Boundary terms in a cluster bound for the Kondo lattice model on a two-dimensional net with 10-rings and three sites per cell at n = 1

Spin-½ electrons move on an infinite two-dimensional lattice with sites A, B and C in each cell. Each site i also has a localized spin ½, labelled i′. Each cell's bonds, with the far end's cell offset in brackets, are of three types:
  α: A–C
  β: B–C, C–B(0,1)
  γ: A–A(1,1)
Coordination numbers are 3 for A and C, and 2 for B.

  H = −Σ_bonds t T_ij + Σ_sites J_K S_i·S_i′,

with T_ij = Σ_σ (c†_iσ c_jσ + h.c.) and S_i the spin at i. Here t = 1 and J_K = −4. There is n = 1 electron per site, and e is the ground-state energy per site.

Take the clusters I = A00 C00 B01 C01 and II = A00 A11 C11 A22, with sites numbered 1 to 4 in that order. Sites are named by position, so B10 is site B of cell (1,0). Which equalities between the means of equivalent operators raise their lower bound on e most, starting from equal weights?

Bounds are rounded outwards (lower ones down, upper ones up). Gaps and percentages come from the printed numbers.

Averaging a ground state over the lattice's symmetries keeps its energy and gives equivalent terms equal means. So if a cluster operator h has the same total coefficient, for each type of term, as one cell of H, then 3e = ⟨h⟩, which is at least the lowest level λ of h over all sectors of particle number and Sᶻ. Particle–hole symmetry makes a chemical potential unnecessary. A cluster's means refer to the lowest state of h, or to a mixture if there are several. Cluster I has the bonds α 12, β 23 34. Cluster II has the bonds α 23, γ 12 24. Equal weights on all their symmetric copies give
  h on I = −(2/3) T_12 − (T_23 + T_34) − 1.6(S_1·S_1′ + S_2·S_2′ + S_4·S_4′) − 4 S_3·S_3′,
  h on II = −(1/3) T_23 − 0.5(T_12 + T_24) − 0.8(S_1·S_1′ + S_2·S_2′ + S_3·S_3′ + S_4·S_4′),
and, adding the two λ, e ≥ −2.2609. The largest sector has 346 states. Some of the means that should agree are (uncertified)
  S_1·S_1′ in I 0.160, S_1·S_1′ in II 0.178, S_2·S_2′ in II 0.091;
  S_2·S_2′ in I 0.132, S_4·S_4′ in I 0.161, S_3·S_3′ in II 0.217;
  T_12 in I 1.516, T_23 in II 0.810;
  T_23 in I 0.943, T_34 in I 1.498.

Upper bounds come from trial states. Uncorrelated sites, filled at random so as to minimize just the on-site terms, have energy −1. A Fermi sea among frozen local spins (hardly any net spin) gives e ≤ −1.8214. Separate strips holding 7/8 of the bonds, in matrix-product states of bond dimension 50, give e ≤ −1.7710. A gap is the distance from a lower bound to −1.8214, relative to the energy −1 + 1.8214 = 0.8214 gained over the uncorrelated sites.

If operators F and G are equivalent in the lattice, a multiple of F − G may be added to h, and the best one forces ⟨F⟩ = ⟨G⟩. Below, operators are averaged over the permutations generated by (1 4) in II. We write q_i = n_i − 1 and Y_ij = Σ_σ (c†_iσ c_jσ + h.c.)(n_i,−σ − n_j,−σ)². For the five types of operator whose means disagree most, among simple ones on up to three orbitals, imposing just the most violated relation gives
  Y_12 in I − Y_23 in II, with mean 0.812: e ≥ −2.2236;
  T_12 in I − T_23 in II, with mean 0.706: e ≥ −2.2309;
  Y_34 in I − Y_23 in I, with mean 0.696: e ≥ −2.2358;
  T_34 in I − T_23 in I, with mean 0.555: e ≥ −2.2398;
  S_2′·S_3′ in I − S_3′·S_4′ in I, with mean 0.310: e ≥ −2.2573.
Each step below makes such trials and keeps the best, reoptimizing all coefficients. An arrow is a translation, and ~ another symmetry.
step | F | G | their sites | ⟨F⟩, ⟨G⟩ before | both after | lower bound | its rise as a share of the starting gap
1 | Y_12 in I | Y_23 in II | A00 C00 → A11 C11 | 1.372, 0.560 | 1.057 | −2.2236 | 8.5%
2 | q_2² in II | q_1² in II | A11 → A00 | 0.463, 0.179 | 0.408 | −2.1861 | 8.5%
3 | q_2² in II | q_1² in I | A11 → A00 | 0.408, 0.217 | 0.359 | −2.1711 | 3.4%
4 | q_2² in I | q_3² in II | C00 → C11 | 0.396, 0.216 | 0.365 | −2.1581 | 3.0%
5 | Y_34 in I | Y_23 in I | B01 C01 ~ C00 B01 | 1.187, 0.831 | 0.996 | −2.1518 | 1.4%
6 | S_2·S_3′ in II | S_1·S_2′ in I | A11 C11 → A00 C00 | −0.127, −0.211 | −0.159 | −2.1492 | 0.6%
7 | S_1′·S_2′ in I | S_2′·S_3′ in II | A00 C00 → A11 C11 | −0.319, −0.570 | −0.389 | −2.1457 | 0.8%
8 | q_4² S_3′·S_4′ in I | q_2² S_2′·S_3′ in I | C01 B01 ~ C00 B01 | −0.124, −0.212 | −0.170 | −2.1445 | 0.3%
9 | q_1² S_1′·S_2 in I | q_2² S_2′·S_3 in II | A00 C00 → A11 C11 | −0.007, −0.059 | −0.019 | −2.1400 | 1.0%
10 | S_2·S_3′ in I | S_3′·S_4 in I | C00 B01 ~ B01 C01 | −0.163, −0.206 | −0.180 | −2.1389 | 0.3%
11 | S_1·S_1′ in II | S_2·S_2′ in II | A00 → A11 | 0.154, 0.121 | 0.145 | −2.1315 | 1.7%
12 | q_2² S_1′·S_2′ in I | q_3² S_2′·S_3′ in II | C00 A00 → C11 A11 | −0.185, −0.214 | −0.187 | −2.1302 | 0.3%

At step 2 the largest mismatch, 0.324 between Y_34 in I and Y_23 in I, would have gained 0.0061, against 0.0375 for the one kept. Steps 1, 2, 3, 4, 5, 6, 7, 8, 9, 10 and 12 bring in operators that h did not contain. Rounded to three decimals, the final certificate adds to h
  0.26(Y_12 in I − Y_23 in II) + 0.001(q_2² in II − q_1² in II) + 0.321(q_2² in II − q_1² in I) + 0.269(q_2² in I − q_3² in II) + 0.112(Y_34 in I − Y_23 in I) + 0.184(S_2·S_3′ in II − S_1·S_2′ in I) − 0.053(S_1′·S_2′ in I − S_2′·S_3′ in II) + 0.064(q_4² S_3′·S_4′ in I − q_2² S_2′·S_3′ in I) + 0.671(q_1² S_1′·S_2 in I − q_2² S_2′·S_3 in II) + 0.166(S_2·S_3′ in I − S_3′·S_4 in I) + 1.596(S_1·S_1′ in II − S_2·S_2′ in II) + 0.185(q_2² S_1′·S_2′ in I − q_3² S_2′·S_3′ in II).
With 0, 1, 2, … electrons the lowest levels are about −0.20, −2.41, −3.89, −4.344, −4.358, −4.344, −3.89, −2.41, −0.20 on I; 0.02, −1.32, −2.033, −2.033, −2.033, −2.033, −2.033, −1.32, 0.02 on II. The proved minima give e ≥ [−4.3580 − 2.0328]/3 ≥ −2.1303. A separate certificate, not shown, has less rounded coefficients, and its own minima over all particle numbers give −2.1302.

Optimizing the weights of H's terms imposes 6 relations and gives −2.1335. Whole families (on any orbitals, primed or not), with P_ij = c†_i↑ c†_i↓ c_j↓ c_j↑ + h.c., X_ij = Σ_σ (c†_iσ c_jσ + h.c.)(n_i,−σ − ½) and S_ij = ½ c†_i σ c_j + h.c. (σ being the Pauli matrices), add to that:
family | more relations | lower bound | share of that gap closed
+ S_i·S_j | 10 | −2.1267 | 2.2%
+ q_k² S_i·S_j | 23 | −2.1277 | 1.9%
+ q_i² | 4 | −2.1308 | 0.9%
+ q_k² T_ij | 1 | −2.1331 | 0.1%
+ S_k·S_ij | 1 | −2.1332 | 0.1%
+ the families on up to two orbitals together | 23 | −2.1252 | 2.7%
+ the families on up to three orbitals together | 48 | −2.1233 | 3.3%
The single families' largest mismatches at the optimized weights are S_3′·S_4′ in I −0.329 against S_2′·S_3′ in I −0.499; q_4² S_3′·S_4′ in I −0.106 against q_2² S_2′·S_3′ in I −0.196; q_2² in I 0.353 against q_3² in II 0.270; q_2² T_34 in I 0.413 against q_4² T_23 in I 0.382; S_2′·S_24 in I −0.038 against S_4′·S_24 in I −0.055.
The families q_i² q_j², P_ij, q_i q_j, Y_ij and X_ij, with nine relations in all, gain next to nothing alone and have no row. The last row took 29 s from a warm start, and the twelve chosen relations reach 95% of its gain over their starting point.

The gap 0.3019 of the best bound splits among the terms of H by the difference of their uncertified means:
term | coefficient per site | mean in the bound | in the best trial state | part of the gap
S_i·S_i′ on A | −4/3 | 0.1489 | 0.1496 | −0.001
S_i·S_i′ on B | −4/3 | 0.1384 | 0.1714 | −0.044
S_i·S_i′ on C | −4/3 | 0.1427 | 0.1406 | 0.003
T_ij on α bonds | −1/3 | 1.2178 | 0.8328 | 0.128
T_ij on β bonds | −2/3 | 1.2658 | 0.9522 | 0.209
T_ij on γ bonds | −1/3 | 0.9003 | 0.8808 | 0.007

Result: −2.1233 ≤ e ≤ −1.8214, a gap of 37%. The lower bound comes from adding the families on up to three orbitals together, by a separate certificate that is not shown.